Bounds on ground-state correlations in the Hubbard model with exchange on the chain of corner-sharing tetrahedra at n = 2/9

Spin-½ electrons move on an infinite one-dimensional lattice with sites A, B and C in each cell. Each cell's bonds, with the far end's cell offset in brackets, are of three types:
  α: A–B, A–C, B–A(1), C–A(1)
  β: B–C
  γ: A–A(1)
Coordination numbers are 6 for A, and 3 for B and C.

  H = Σ_bonds [−t T_ij + J S_i·S_j] + Σ_sites U d_i,

with T_ij = Σ_σ (c†_iσ c_jσ + h.c.), n_i = n_i↑ + n_i↓, d_i = n_i↑ n_i↓ and S_i the spin at i. Here t = 1, J = 2 and U = 2. There are n = 2/9 electrons per site, or 2/3 per cell, and e is the ground-state energy per site. What can be proved about ⟨d(B0)⟩ and ⟨S(A0)·S(A1)⟩ and about other local means, in any ground state averaged over the translations and point symmetries of H? Sites are named by position, so B1 is site B of cell 1.

Bounds and proved ranges are rounded outwards (lower ends down, upper ends up). Percentages and ratios come from the printed numbers.

Averaging also over spin rotations changes none of the means bounded here. The state's expectation values (moments) have the given density, and obey four more kinds of constraint. Minimizing and maximizing a mean over all symmetric moments that do so is a semidefinite program, whose dual certifies the range.

Positivity: ⟨O†O⟩ ≥ 0 for every O on one bond, and for all linear combinations of the following. Operators are taken from windows: those of radius 0 to 2, counted in bonds, around the site B0 hold 1, 4 and 10 sites. The largest supplies c_i; b_i. That of radius 1 supplies S_i; {n_i, n_i²}; c_i c_i; c†_i c_j; c_i c_j; ñ_i c_j; S_i c_j; c†_i c_j c_j; S_i S_j; c†_i c_j c_k. Here a pair i, j is a bond; a triple i, j, k is any three connected sites; ñ_i = n_i − 1; b_iσ = (2n_i,−σ − 1)c_iσ. Adjoints and all spin components are included. Positivity is also imposed for all O on the sites A0 B0 C0 A1. These involve 517 moments and give e ≥ −1.0303.

Energy: a ground state lies below every trial state. Uncorrelated sites, filled at random so as to minimize just the on-site terms, have energy 0. A Hartree–Fock state with no appreciable local spins and about equal densities on equivalent sites gives e ≤ −0.9492. Matrix-product states of bond dimension 16, 40 and 100 give e ≤ −0.9616, −0.9636 and −0.9640. So the moments' energy is held below −0.9640.

Stationarity: ⟨[H, O]⟩ = 0 for every number-conserving O. A search among O of low degree gave five independent equations with no new moments, raising the bound to −1.0293. Examples follow. We write P_ij = c†_i↑ c†_i↓ c_j↓ c_j↑ + h.c., X_ij = Σ_σ (c†_iσ c_jσ + h.c.) n_i,−σ, Y_ij = Σ_σ (c†_iσ c_jσ + h.c.)(n_i,−σ − n_j,−σ)², S_ij = ½ c†_i σ c_j + h.c. (σ being the Pauli matrices) and R_kij = c†_k↑ c†_k↓ (c_i↓ c_j↑ + c_j↓ c_i↑) + h.c.
O = Σ_σ c†_iσ c_jσ − h.c., with i = B1, j = A1, gives after merging equivalent terms
  −2⟨n(A1)⟩ + 2⟨n(B1)⟩ − 3.5⟨X(A1,B1)⟩ + 3.5⟨X(B1,A1)⟩ + ⟨T(B1,C1)⟩ − ⟨T(A1,A2)⟩ + ⟨T(A0,B1)⟩ + ⟨T(B0,B1)⟩ + ⟨T(C0,B1)⟩ − 2⟨S(A0)·S(A1,B1)⟩ − 2⟨S(B0)·S(A1,B1)⟩ − 2⟨S(C0)·S(A1,B1)⟩ = 0.
From the best trial state's unrounded means these terms are about −0.74, 0.29, −0.26, 0.11, 0.29, −0.61, 0.29, 0.24, 0.24, 0.07, 0.04 and 0.04, which cancel to two decimals. Without stationarity, the moments found at the lowest and highest ⟨d(B0)⟩ make it −0.34 and 0.68.
O = Σ_σ n_i,−σ c†_iσ c_jσ − h.c., with i = C0, j = B0, gives after merging equivalent terms
  4⟨d(B0)⟩ + 2⟨X(B0,A0)⟩ − ⟨n(B0) n(C0)⟩ + 4⟨S(B0)·S(C0)⟩ + 2⟨P(B0,C0)⟩ + 1.75⟨Y(B0,C0)⟩ − ⟨n(B0) T(A0,C0)⟩ + 4⟨S(B0)·S(A0,C0)⟩ + 2⟨R(B0,A0,C0)⟩ = 0.
From the best trial state's unrounded means these terms are about 0.0153, 0.0613, −0.0146, −0.0437, 0.0153, 0.0740, −0.0422, −0.1267 and 0.0613, which cancel to four decimals. Without stationarity, the moments found at the lowest and highest ⟨d(B0)⟩ make it −0.20 and 0.44.

Stability: the state is a ground state of H − μN for some chemical potential μ, so ⟨O†[H − μN, O]⟩ ≥ 0. This is imposed for linear combinations of one-site operators from the window of radius 1. Since μ is unknown, they have to conserve N. For Hermitian O it is the sum rule ⟨[O, [H, O]]⟩ ≥ 0:
  O = n(B0) gives 2⟨T(A0,B0)⟩ + ⟨T(B0,C0)⟩ ≥ 0;
  O = d(B0) gives 2⟨X(B0,A0)⟩ + ⟨X(B0,C0)⟩ ≥ 0;
  O = Sᶻ(B0) gives 0.5⟨T(A0,B0)⟩ − (8/3)⟨S(A0)·S(B0)⟩ + 0.25⟨T(B0,C0)⟩ − (4/3)⟨S(B0)·S(C0)⟩ ≥ 0.

The table has the proved ranges as constraints are added, and then as some are weakened again.
constraints | ⟨d(B0)⟩ | ⟨S(A0)·S(A1)⟩ | seconds
single bonds and energy | 0.0000 to 0.0793 | −0.384 to 0.047 | 0.1
positivity and energy | 0.0000 to 0.0239 | −0.223 to −0.007 | 4
+ stationarity | 0.0006 to 0.0140 | −0.196 to −0.012 | 4
+ stability | 0.0006 to 0.0140 | −0.196 to −0.012 | 4
all four, with the mean-field ceiling −0.9492 | 0.0004 to 0.0161 | −0.207 to −0.006 | 5
no energy ceiling | 0.0000 to 0.1420 | −0.359 to 0.101 | 4
no energy ceiling and no stability | 0.0000 to 0.1512 | −0.379 to 0.122 | 4
For ⟨d(B0)⟩, stationarity narrows the range by 44%. With no ceiling it is 11 times as wide, and there stability cuts 6.1% of the range. For ⟨S(A0)·S(A1)⟩, stationarity narrows the range by 15%. With no ceiling it is 2.5 times as wide, and there stability cuts 8.2% of the range.

With all constraints, the proved ranges are these, beside uncertified values.
mean | bonds apart | proved range | best trial state | mean field
⟨n(B0)⟩ | 0 | 0.115 to 0.164 | 0.147 | 0.149
⟨n(A0)⟩ | 0 | 0.338 to 0.435 | 0.372 | 0.369
⟨d(B0)⟩ | 0 | 0.0006 to 0.0140 | 0.0038 | 0.0055
⟨d(A0)⟩ | 0 | 0.004 to 0.055 | 0.023 | 0.034
⟨T(A0,A1)⟩ | 1 | 0.450 to 0.739 | 0.608 | 0.617
⟨T(B0,C0)⟩ | 1 | 0.195 to 0.324 | 0.292 | 0.297
⟨T(A0,B0)⟩ | 1 | 0.377 to 0.453 | 0.440 | 0.447
⟨S(A0)·S(A1)⟩ | 1 | −0.196 to −0.012 | −0.045 | −0.036
⟨S(A0)·S(B0)⟩ | 1 | −0.046 to −0.008 | −0.023 | −0.019
⟨S(B0)·S(C0)⟩ | 1 | −0.035 to 0.003 | −0.011 | −0.008
⟨n(B0) n(C0)⟩ | 1 | 0.001 to 0.055 | 0.015 | 0.011
⟨n(A0) n(B0)⟩ | 1 | 0.011 to 0.076 | 0.035 | 0.030
⟨n(A0) n(A1)⟩ | 1 | 0.024 to 0.285 | 0.097 | 0.089
⟨P(A0,A1)⟩ | 1 | −0.029 to 0.101 | 0.033 | 0.048
⟨P(A0,B0)⟩ | 1 | −0.003 to 0.038 | 0.017 | 0.025
⟨P(B0,C0)⟩ | 1 | −0.016 to 0.026 | 0.008 | 0.011

The sign of the spin correlation is antiferromagnetic for ⟨S(A0)·S(A1)⟩ and ⟨S(A0)·S(B0)⟩, and left open for ⟨S(B0)·S(C0)⟩. The ranges prove, for instance, ⟨n(A0)⟩ > ⟨n(B0)⟩, ⟨T(A0,A1)⟩ > ⟨T(B0,C0)⟩ and ⟨T(A0,B0)⟩ > ⟨T(B0,C0)⟩. They exclude none of the mean-field values. The energy itself is known to 6.8% of the 0.9640 gained over the uncorrelated sites: −1.0293 ≤ e ≤ −0.9640.